Branching on symmetry in a 2-RDM bound: 10 electrons in 7 orbitals of Co(SH)H⁻ with its Co–H4 bond stretched to 3.15 Å

Co(SH)H⁻, linear at the metal, with its Co–H4 bond stretched from 1.55 to 3.15 Å. Bond lengths in Å: Co–S 2.24. We keep 10 electrons in 7 atom-centred combinations of ROHF/def2-SVP orbitals of the triplet, and freeze the other 36. They are 1 = s(Co), 2 = sp(S→Co), 3 = d(Co), 4 = d′(Co), 5 = s(H4), 6 = d′′(Co), 7 = d′′′(Co).

H = Σ h_pq E_pq + ½ Σ (pq|rs)(E_pq E_rs − δ_qr E_ps), where E_pq = a_p†a_q + b_p†b_q, and a and b annihilate up and down electrons. Our bounds are for this finite model, defined by these rounded integrals, with h_pq = h_qp, (pq|rs) = (qp|rs) = (rs|pq) and all others zero. Repulsion integrals under 4 were replaced by their mean field. All energies are in millihartree.
h11 = −2992, h22 = −2876, h33 = −5440, h44 = −5173, h55 = −1810, h66 = −5412, h77 = −5487, h12 = −223, h13 = −30, h14 = 762, h15 = 118, h16 = −162, h23 = −4, h24 = −69, h25 = 46, h26 = 13, h34 = 1, h36 = −37, h45 = −65, h46 = −26, h56 = −2
(11|11) = 297, (11|22) = 242, (11|33) = 403, (11|44) = 395, (11|55) = 183, (11|66) = 404, (11|77) = 406, (22|22) = 550, (22|33) = 300, (22|44) = 299, (22|55) = 119, (22|66) = 298, (22|77) = 302, (33|33) = 913, (33|44) = 795, (33|55) = 174, (33|66) = 856, (33|77) = 871, (44|44) = 803, (44|55) = 174, (44|66) = 805, (44|77) = 817, (55|55) = 513, (55|66) = 174, (55|77) = 175, (66|66) = 933, (66|77) = 853, (77|77) = 938
(12|12) = 12, (13|13) = 10, (14|14) = 44, (15|15) = 6, (16|16) = 11, (17|17) = 9, (24|24) = 5, (34|34) = 31, (36|36) = 33, (37|37) = 27, (46|46) = 30, (47|47) = 25, (67|67) = 41
(11|12) = 5, (11|14) = −38, (11|15) = −8, (11|16) = 8, (11|24) = 6, (11|25) = −5, (22|12) = 35, (22|14) = −25, (22|15) = −19, (22|16) = 5, (22|24) = −20, (22|25) = 10, (22|26) = 4, (22|36) = 6, (33|12) = 10, (33|13) = 9, (33|14) = −135, (33|15) = −25, (33|16) = 33, (33|24) = 24, (33|25) = −6, (33|26) = −6, (33|45) = 13, (44|12) = 11, (44|13) = 5, (44|14) = −138, (44|15) = −24, (44|16) = 26, (44|24) = 22, (44|25) = −6, (44|26) = −5, (44|36) = 10, (44|45) = 13, (44|46) = 10, (55|12) = −12, (55|14) = −8, (55|25) = 7, (66|12) = 10, (66|14) = −137, (66|15) = −25, (66|16) = 30, (66|24) = 24, (66|25) = −6, (66|26) = −9, (66|34) = 14, (66|45) = 13, (66|46) = 10, (77|12) = 10, (77|13) = 10, (77|14) = −142, (77|15) = −25, (77|16) = 30, (77|24) = 25, (77|25) = −6, (77|34) = −15, (77|45) = 14, (77|46) = 12
(12|15) = −4, (13|34) = −6, (14|16) = −7, (14|24) = −5, (14|36) = −6, (14|45) = −5, (16|46) = −7, (17|47) = −6, (17|67) = 5, (34|36) = 7, (34|46) = −7, (36|46) = −7, (37|47) = 8

We want a narrow window on the energy E of the lowest triplet. Does symmetry help more than further positivity conditions? The variational 2-RDM (two-electron reduced density matrix) lower bound, or bootstrap, is a semidefinite program. Its unknowns are the one- and two-body moments (expectation values), and it minimizes ⟨H⟩ under conditions that the true state meets. The moments that it finds, the minimizer, need not be those of any state. They can be taken real, and averaged over spin rotations and the changes of orbitals' signs that leave H unchanged. For an open shell, averaging over rotations makes the program smaller but the bound weaker. We start with the sum rules ⟨N⟩ = 10, ⟨E_pq N⟩ = 10⟨E_pq⟩ and ⟨S²⟩ = 2, and with ⟨O†O⟩ ≥ 0 for every O that removes two electrons (the P condition), adds two (Q) or moves one (G). Our plan from the start is to branch on a symmetry. In the first step we compare that with some cheap conditions, and then we set a target for the gap. At each later step we try further conditions, going on to larger ones, up to a limit, if none gains much. We shortlist them by their results, and from that list keep the cheapest that meets the target, or else the cheapest that gains at least three quarters as much as the best.

For orbital 1, say, n1 = E11, m1 = 2 − n1, q1 = n1 − 1, S1 is its spin, and z1 and s1 project on zero and single occupation. A configuration lists the number of electrons in each orbital. The upper bound comes from a trial state, here the lowest triplet eigenvector, at −22249.450. Its main configurations, with their weights rounded down, are 0222211 47.0%, 1222111 25.8%, 1122211 18.1%, 2122111 4.6%, 2221111 1.2%, 2022211 0.95%. Numbers are computed in floating point unless they are called proved. Proved bounds are rounded outwards. Unproved energies and gains can be off by 1 in their last digit, as we round them so that they add up. Working uses the printed numbers, an expectation value given without working uses the unrounded moments, and a 0 may be a small number rounded.

Step 1. P, Q and G give −22258.289, which leaves a gap of 8.839. We show a few of the moments, rounded, in units of 10⁻⁴. We mostly pick ones that differ a lot from the trial state's, or that a test below depends on.
moment | meaning | trial state | minimizer
m4 | holes in d′(Co) | 322 | 1666
q7 | excess electrons in d′′′(Co) | 0 | 952
s1 | s(Co) singly occupied | 4473 | 4659
s7 | d′′′(Co) singly occupied | 10000 | 9031
q1m5 | excess electrons in s(Co) times holes in s(H4) | 715 | 1169
E14 | an electron from d′(Co) to s(Co) | 1057 | 1579
E14² | a pair from d′(Co) to s(Co) | −901 | −2101
Against the trial state, the minimizer changes the terms of H that move no electrons by +0.40. Among the others, it saves most on moving an electron from d′(Co) to s(Co) (−11.72), then a pair from d′(Co) to s(Co) (−5.28).

To find the numbered tests, we scan thousands of simple inequalities at the minimizer, and pick a few that it breaks, favouring short ones with a large estimated gain.

(1) X = m2 + m5 − q1, or 5 less the electrons in s(Co), sp(S→Co) and s(H4), takes integer values, so X² ≥ X.
⟨X⟩ = ⟨m2 + m5 − q1⟩ = 2375 + 3724 − (−2882) = 8981
⟨X²⟩ = ⟨1 + m2 + m5 − s1 + 2 z2 + 2 z5 − 2 q1m2 − 2 q1m5 + 2 m2m5⟩ = 10000 + 2375 + 3724 − 4659 + 2(87) + 2(36) − 2(740) − 2(1169) + 2(467) = 8802
⟨½X(X − 1)⟩ = ½(8802) − ½(8981) = −89.5, which is impossible. The trial state gives 48. Mixing in 89.5/137.5 ≈ 65% of the trial state would repair it, so alone it can close at most that much of the gap.

Erdahl's T1 condition is ⟨O†O + OO†⟩ ≥ 0 for any sum O of products of three annihilators. The three-body terms cancel. T2 is like T1, but for products of a creator followed by two annihilators. T2′ extends T2 by letting each of its two squares add its own single annihilators, on any of the same orbitals, to O. Braces limit O to some orbitals. Three sets in braces give the orbitals for each of O's three factors. We can ask that a few orbitals have a positive reduced density matrix, with only the electron numbers and spins that the other orbitals can complete. Its higher moments are new unknowns, shared with any other condition on those orbitals.
A condition's cost is its number of Lagrange multipliers: one for an equation or inequality, and r(r + 1)/2 for each spin block with r rows, which makes 3724 for P, Q and G. Its least eigenvalue is that of its matrix at the current minimizer, in the moments' units, with a row for each distinct product of operators. Its gain is the rise in the bound when we add it and solve again. A density matrix has a row for each allowed state. Higher moments are chosen to make the least eigenvalue as large as possible, even where kept conditions share them.
To search for good orbitals for a type of condition, we estimate the gains of many choices, solve with up to three of the most promising, and list the best. Other candidates may just take the orbitals of a numbered test. In all we solve with 9 conditions, and list 4.
condition | cost | least eigenvalue | gain
(1) alone | 1 | – | 0.345
density matrix of {1,4,5} | 77 | −32 | 2.255
T2′ on {1,4,5}†{1,4}{1,4} | 177 | −186 | 0.689
T1 on {1,2,4,5} | 220 | −209 | 2.990

Now consider symmetry. Every term of H changes the number of electrons in {7} by an even amount, so an eigenstate can be taken to have a definite parity there, which is that of the number of singly occupied orbitals.
{7} is odd in the trial state, which requires −1 + s7 = 0. The minimizer has ⟨−1 + s7⟩ = −10000 + 9031 = −969, which shows that it mixes in the other parity.

We can add the density matrix of such a set with both parities, or branch: solve once with only its even states and once with only its odd ones, and take the lower of the two bounds.
orbitals | both parities | even | odd | gain
{7} | −22258.289 | −22246.615 | −22255.413 | 2.876
As planned, we branch on {7}, which gains less than the best of the conditions above, even though we put a low cap on their cost. Adding all of T1 instead would gain 3.869 at a cost of 6958. The even branch is already above the trial state, so only the odd one needs more work, and its gap is 5.963. We set a target of 1.5. From now on, a density matrix keeps only the states that can occur in that branch.

Step 2.
moment | meaning | trial state | minimizer
m4 | holes in d′(Co) | 322 | 1156
m4m5 | holes in d′(Co) times holes in s(H4) | 134 | 927
S1·S7 | spin correlation of s(Co) and d′′′(Co) | 146 | 522
S4·S7 | spin correlation of d′(Co) and d′′′(Co) | 52 | 282
E14 | an electron from d′(Co) to s(Co) | 1057 | 1498

The negative eigenvalues of the whole T1 matrix, over spin orbitals, add up to −1284 in those units, with most weight on products of the orbitals 147 (25%), 115 (11%), 157 (10%) and 155 (8%). Those of T2 add up to −7221, led by 4†15 (9%), 7†14 (4%), 5†14 (4%) and 4†47 (4%).

(2) This tests the amplitude for moving an electron from s(H4) to s(Co) with the T2 operators u = E47a5, v = E47a1 and w = E41a7, writing (u,v) for ⟨u†v + vu†⟩.
(u,u) = ⟨½ m4 + ½ m5 − ½ m4m5 + ½ m4q7 − ½ m5q7 − 2 S4·S7⟩ = 1346
(v,v) = ⟨½ − ½ q1 − ½ q7 + ½ q1m4 + ½ q1q7 + ½ m4q7 − 2 S4·S7⟩ = 6447
(w,w) = ⟨½ − ½ q1 − ½ q7 + ½ q1m4 + ½ q1q7 + ½ m4q7 − 2 S1·S4⟩ = 7388
(u,v) = ⟨−½ E15 + ½ E15m4 + ½ E15q7⟩ = −3038
(u,w) = ⟨½ E15 − ½ E14E45 + ½ E75E17⟩ = 1093
(v,w) = ⟨−¼ + ¼ q1 + ¼ q7 − ¼ q1m4 − ¼ q1q7 − ¼ m4q7 + S1·S4 − S1·S7 + S4·S7⟩ = −3934
For O = 10u + 5v + w, (O,O) = 100(1346) + 25(6447) + 7388 + 100(−3038) + 20(1093) + 10(−3934) = −18117, which is impossible. The trial state gives 19018.

(3) The spin of d′′′(Co) can couple to d′(Co) only while that holds one electron, and S4·S7 is −¾ in a singlet and ¼ in a triplet. So S4·S7 ≤ ¼ s4.
⟨¼ s4 − S4·S7⟩ = ¼(649) − 282 ≈ −120, which is impossible. The trial state gives 6.8.

Doublet or quartet limits O to that spin.
We solve with 15 conditions, and list 9.
condition | cost | least eigenvalue | gain
(3) alone | 1 | – | 0.328
density matrix of {4,7} | 4 | −119 | 0.328
(2) with any coefficients | 6 | −152 | 0.144
T2 on {4}†{7}{1,5} | 13 | −82 | 0.144
density matrices of {1,4,5}, {1,4,6} and {4,6,7} | 163 | −42 | 2.474
doublet T2 on {1,4,5}†{7}{1,4,5} | 171 | −216 | 0.870
T1 on {4,5}{1,2,4}{1,2,5} | 181 | −149 | 1.858
T2 on {1,4,5}†{7}{1,4,5} | 216 | −216 | 0.870
T1 on {1,2,4,5} | 220 | −150 | 1.868
We keep the density matrices of {1,4,5}, {1,4,6} and {4,6,7}, and the gap falls to 3.489.

Step 3.
moment | meaning | trial state | minimizer
q6 | excess electrons in d′′(Co) | 32 | 471
s6 | d′′(Co) singly occupied | 9964 | 9517
S5·S6 | spin correlation of s(H4) and d′′(Co) | −243 | −622
E14 | an electron from d′(Co) to s(Co) | 1057 | 1164
E14² | a pair from d′(Co) to s(Co) | −901 | −1232

The negative eigenvalues of T1 add up to −682, led by 115 (14%), 157 (12%), 147 (12%) and 467 (9%). Those of T2 add up to −3280, led by 4†15 (8%), 1†17 (4%), 5†15 (3%) and 6†15 (3%).

We solve with 9 conditions, and list 5.
condition | cost | least eigenvalue | gain
density matrices of {1,6,7} and {2,6,7} | 42 | −15 | 0.099
T2 on {1,4,5}†{7}{1,5,7} | 141 | −14 | 0.002
T1 on {2,5}{1,2,4}{1,4,5} | 181 | −83 | 0.826
T1 on {1,2,4,5} | 220 | −83 | 0.836
doublet T2 on {1,3,4,5,6}†{7}{1,4,5} | 465 | −91 | 0.166
We keep T1 on {2,5}{1,2,4}{1,4,5}, and the gap falls to 2.663.

Step 4.
moment | meaning | trial state | minimizer
z3 | d(Co) empty | 0 | 14
S1·S6 | spin correlation of s(Co) and d′′(Co) | 151 | 382
S3·S7 | spin correlation of d(Co) and d′′′(Co) | 6 | 43
S5·S6 | spin correlation of s(H4) and d′′(Co) | −243 | −549
E14 | an electron from d′(Co) to s(Co) | 1057 | 1177
Against the trial state, the minimizer changes the terms of H that move no electrons by −2.23. Among the others, it saves most on moving an electron from d′(Co) to s(Co) (−2.59), then a pair from d′(Co) to s(Co) (−0.83).

The negative eigenvalues of T1 add up to −470, led by 157 (26%), 147 (17%), 467 (8%) and 137 (6%). Those of T2 add up to −3608, led by 4†15 (7%), 1†17 (5%), 7†15 (3%) and 6†15 (3%).

(4) The spin of d′′′(Co) can couple to d(Co) only while that holds one electron. So S3·S7 ≤ ¼ s3.
⟨¼ s3 − S3·S7⟩ = ¼(146) − 43 = −6.5, which is impossible. The trial state gives 0.

We solve with 28 conditions, and list 12. From a long list like this one we also drop some at random, but never the best of all.
condition | cost | least eigenvalue | gain
density matrix of {3,7} | 4 | −5.9 | 0.016
T1 on {1,2,3} | 37 | 347 | 0.000
density matrices of {1,2,4}, {1,6,7} and {5,6,7} | 113 | −7.9 | 0.086
doublet T2 on {7}†{1,4,5}{2,4,5,6} | 210 | −99 | 0.222
T1 on {1,2,4,5} | 220 | −0.76 | 0.010
T1 on {7}{1,4,5}{2,4,5,6} | 255 | −99 | 0.222
T2′ on {1,6,7} | 606 | −22 | 0.007
density matrices of {1,2,4,5} and {1,3,4,6} | 614 | −5.5 | 1.643
T1 on {1,2,4,5,6} | 875 | −17 | 0.149
T1 on {1,2,4,5,6,7} | 2695 | −101 | 0.370
all of T1 | 6958 | −103 | 0.545
T2′ on {1,2,4,5,6,7}†{4,7}{1,2,4,5,6} | 9486 | −218 | 0.755
The last addition has cut the gain of T1 on {1,2,4,5} from 0.836 to 0.010. We keep the density matrices of {1,2,4,5} and {1,3,4,6}, and the gap falls to 1.020.

That meets the target. Without branching, the same additions and the density matrix of {7} with both parities would leave 1.825. For comparison, the odd branch would leave 3.185 with all of T1 at a cost of 6958, or 0.294 with all of T2′ at a cost of 74781.

For the member of the multiplet with Sz = S, which S₊ annihilates, instead of the average over rotations, P, Q and G alone would cost 10675 and leave an energy gap of 3.602.

For the conditions that we kept, the Lagrange multipliers write H as a constant plus terms with nonnegative expectation values (a sum-of-squares certificate, too long to print). Rounding them and the trial state, checking in exact arithmetic and rounding the result outwards proves that the even branch is at least −22246.615, and that −22250.470 ≤ E ≤ −22249.449.
Evaluating the certificate in the trial state shows where the remaining gap is, rounded so as to add up: 0.050 in P, 0.133 in Q, 0.551 in G, 0.058 in the density matrices of {1,4,5}, {1,4,6} and {4,6,7} and 0.228 in the density matrices of {1,2,4,5} and {1,3,4,6}. The other conditions have under 0.001 each.